Gap of a frustration-free condensate with 4 modes

N bosons with annihilators a, b, c, d have the Hamiltonian H/N, where H = B₁†B₁ + B₂†B₂ + B₃†B₃ + B₄†B₄ and
B₁ = a² − ab
B₂ = a² − b²
B₃ = ad − bd
B₄ = ad − c²
Bound the least nonzero level Δ as N → ∞.

All bounds are rounded outwards (lower ones down, upper ones up). The percentage width comes from the printed bounds.

H is a sum of positive terms hᵢⱼ, one for each pair of particles. On monomials in the creation operators it acts by differentiation, and is an integer matrix. It conserves n(c) + 2n(d). Two particles: H = [[4,−1,−2], [−2,1,0], [−2,0,2]] on a²,ab,b²; H = [[2,−1,−2], [−1,1,0], [−1,0,2]] on ad,bd,c²; and H = 0 on any other pair. So a pair term has norm at most 5.562.

Upper bounds. A condensate φ on which every B vanishes has zero energy. Move one boson to an eigenvector of the weighted sum of ∇B∇Bᵀ/|φ|². That state is an eigenstate of H/N up to an error of order 1/√N, so each nonzero eigenvalue x is at least Δ. A search for condensates with low x gave these examples. By amplitudes a:b:c:d,
0:0:0:1 has [[2,−1,0,0], [−1,1,0,0], [0,0,0,0], [0,0,0,0]], x²(x² − 3x + 1) = 0, so Δ ≤ (3 − √5)/2 ≤ 0.381967.
1:1:0:0 has [[5,−5,0,0], [−5,5,0,0], [0,0,0,0], [0,0,0,1]]/2, x²(2x − 1)(x − 5) = 0, so Δ ≤ 1/2.
1:1:6:36 has [[2597,−1301,−432,36], [−1301,1301,0,0], [−432,0,144,−12], [36,0,−12,1]]/1334, x²(889778x² − 2696681x + 1031693) = 0, so Δ ≤ 0.4492.
1:1:1:1 has [[7,−6,−2,1], [−6,6,0,0], [−2,0,4,−2], [1,0,−2,1]]/4, x²(8x² − 36x + 33) = 0, so Δ ≤ (9 − √15)/4 ≤ 1.282.
1:1:2:4 has [[37,−21,−16,4], [−21,21,0,0], [−16,0,16,−4], [4,0,−4,1]]/22, x²(242x² − 825x + 525) = 0, so Δ ≤ (75 − 5√57)/44 ≤ 0.8467.

Lower bounds. H² sums products of pair terms that coincide (≥ 0), share one particle (T) or are disjoint (R ≥ 0). If T + tR ≥ κH for n particles and some fixed t, averaging over the n-subsets of N particles gives T + tR(n − 3)/(N − 3) ≥ κH(N − 2)/(n − 2). For large N the left side is at most H², so Δ ≥ κ/(n − 2). For n = 3, κ is the least generalized eigenvalue away from the zero mode. On the classes of connected states on which H acts:
a³,a²b,ab²,b³: H = [[12,−2,−2,0], [−6,6,−2,−6], [−6,−2,4,0], [0,−2,0,6]], T = [[102,−22,−16,12], [−66,36,−2,−36], [−48,−2,18,0], [12,−12,0,24]], 3κ³ − 48κ² + 225κ − 320 = 0, κ = 2.818
a²c,abc,b²c: H = [[4,−1,−2], [−2,1,0], [−2,0,2]], T = [[0,0,0], [0,0,0], [0,0,0]], κ² = 0, κ = 0
a²d,abd,ac²,b²d,bc²: H = [[8,−2,−2,−2,0], [−4,4,0,−2,−2], [−2,0,2,0,0], [−2,−1,0,4,0], [0,−1,0,0,2]], T = [[44,−14,−12,−8,4], [−28,16,6,−6,−4], [−12,3,2,4,0], [−8,−3,4,10,0], [4,−2,0,0,0]], 5κ⁴ − 38κ³ + 34κ² + 106κ − 4 = 0, κ = −1.234
acd,bcd,c³: H = [[2,−1,−6], [−1,1,0], [−1,0,6]], T = [[4,0,−24], [0,0,0], [−4,0,24]], κ(κ − 4) = 0, κ = 0
ad²,bd²,c²d: H = [[4,−2,−2], [−2,2,0], [−2,0,2]], T = [[10,−6,−4], [−6,4,2], [−4,2,2]], κ² − 3κ + 1 = 0, κ = (3 − √5)/2
That proves nothing.
For n = 4, t = 1, κ is the least generalized eigenvalue away from the zero mode. On the worst classes of connected states on which H acts:
a³c,a²bc,ab²c,b³c: H = [[12,−2,−2,0], [−6,6,−2,−6], [−6,−2,4,0], [0,−2,0,6]], T + R = [[102,−22,−16,12], [−66,36,−2,−36], [−48,−2,18,0], [12,−12,0,24]], 3κ³ − 48κ² + 225κ − 320 = 0, κ = 2.818
a³d,a²bd,a²c²,ab²d,abc²,b³d,b²c²: H = [[18,−3,−2,−2,0,0,0], [−9,11,0,−4,−2,−6,0], [−3,0,6,0,−1,0,−2], [−6,−4,0,8,0,−3,−2], [0,−2,−2,0,3,0,0], [0,−2,0,−1,0,9,0], [0,0,−2,−1,0,0,4]], T + R = [[282,−66,−40,−28,8,24,8], [−198,136,20,−40,−20,−72,8], [−60,10,20,8,−4,0,−8], [−84,−40,16,72,6,−30,−16], [24,−20,−8,6,6,12,0], [24,−24,0,−10,4,66,0], [12,4,−8,−8,0,0,8]], 1329κ⁶ − 49962κ⁵ + 647048κ⁴ − 3503432κ³ + 7595824κ² − 6213632κ + 1438464 = 0, κ = 0.3773
a²cd,abcd,ac³,b²cd,bc³: H = [[8,−2,−6,−2,0], [−4,4,0,−2,−6], [−2,0,6,0,0], [−2,−1,0,4,0], [0,−1,0,0,6]], T + R = [[52,−14,−60,−8,12], [−28,20,18,−6,−36], [−20,3,30,4,0], [−8,−3,12,10,0], [4,−6,0,0,24]], 5κ⁴ − 78κ³ + 398κ² − 762κ + 420 = 0, κ = 0.9138
a²d²,abd²,ac²d,b²d²,bc²d,c⁴: H = [[12,−3,−2,−2,0,0], [−6,7,0,−4,−2,0], [−4,0,4,0,−1,−12], [−2,−2,0,6,0,0], [0,−2,−1,0,3,0], [0,0,−1,0,0,12]], T + R = [[124,−42,−24,−12,8,24], [−84,58,12,−32,−12,0], [−48,12,24,8,−4,−144], [−12,−16,4,32,2,0], [16,−12,−4,4,6,0], [4,0,−12,0,0,120]], 25κ⁵ − 734κ⁴ + 7427κ³ − 29602κ² + 38400κ − 13376 = 0, κ = 0.5534
acd²,bcd²,c³d: H = [[4,−2,−6], [−2,2,0], [−2,0,6]], T + R = [[18,−6,−36], [−6,4,6], [−12,2,30]], κ² − 7κ + 9 = 0, κ = (7 − √13)/2
ad³,bd³,c²d²: H = [[6,−3,−2], [−3,3,0], [−3,0,2]], T + R = [[30,−18,−8], [−18,12,4], [−12,6,4]], κ² − 6κ + 4 = 0, κ = 3 − √5
So Δ ≥ 0.188.

Lower bounds on Δ as n grows. Knabe's version uses only the n-particle gap ε and the pair term's norm, and the other columns are κ/(n − 2):
n | largest matrix | gap ε of H ≥ | Knabe (ε − 5.562)/(n − 2) | t = 0 | t = 1 | t = 100 | seconds
3 | 5 | 1.438 | none | fails (≈ −1.2) | fails (≈ −1.2) | fails (≈ −1.2) | 0.02
4 | 7 | 2.458 | none | fails (≈ −0.22) | 0.188 | 0.202 | 0.04
5 | 9 | 2.876 | none | 0.265 | 0.305 | 0.331 | 0.07
7 | 15 | 3.675 | none | 0.356 | 0.381965 | 0.381965 | 0.1
10 | 26 | 4.843 | none | 0.381965 | 0.381965 | 0.381965 | 0.2
15 | 51 | 6.768 | 0.0927 | 0.381965 | 0.381965 | 0.381965 | 0.4
25 | 126 | 10.59 | 0.218 | 0.381965 | 0.381965 | 0.381965 | 1

So 0.381965 ≤ Δ ≤ 0.381967, a width of under 0.001% of the upper bound. A worst state (uncertified) at n = 25, t = 100 has mean composition 1:3:1:95%, against 0:0:0:100% for the best condensate above.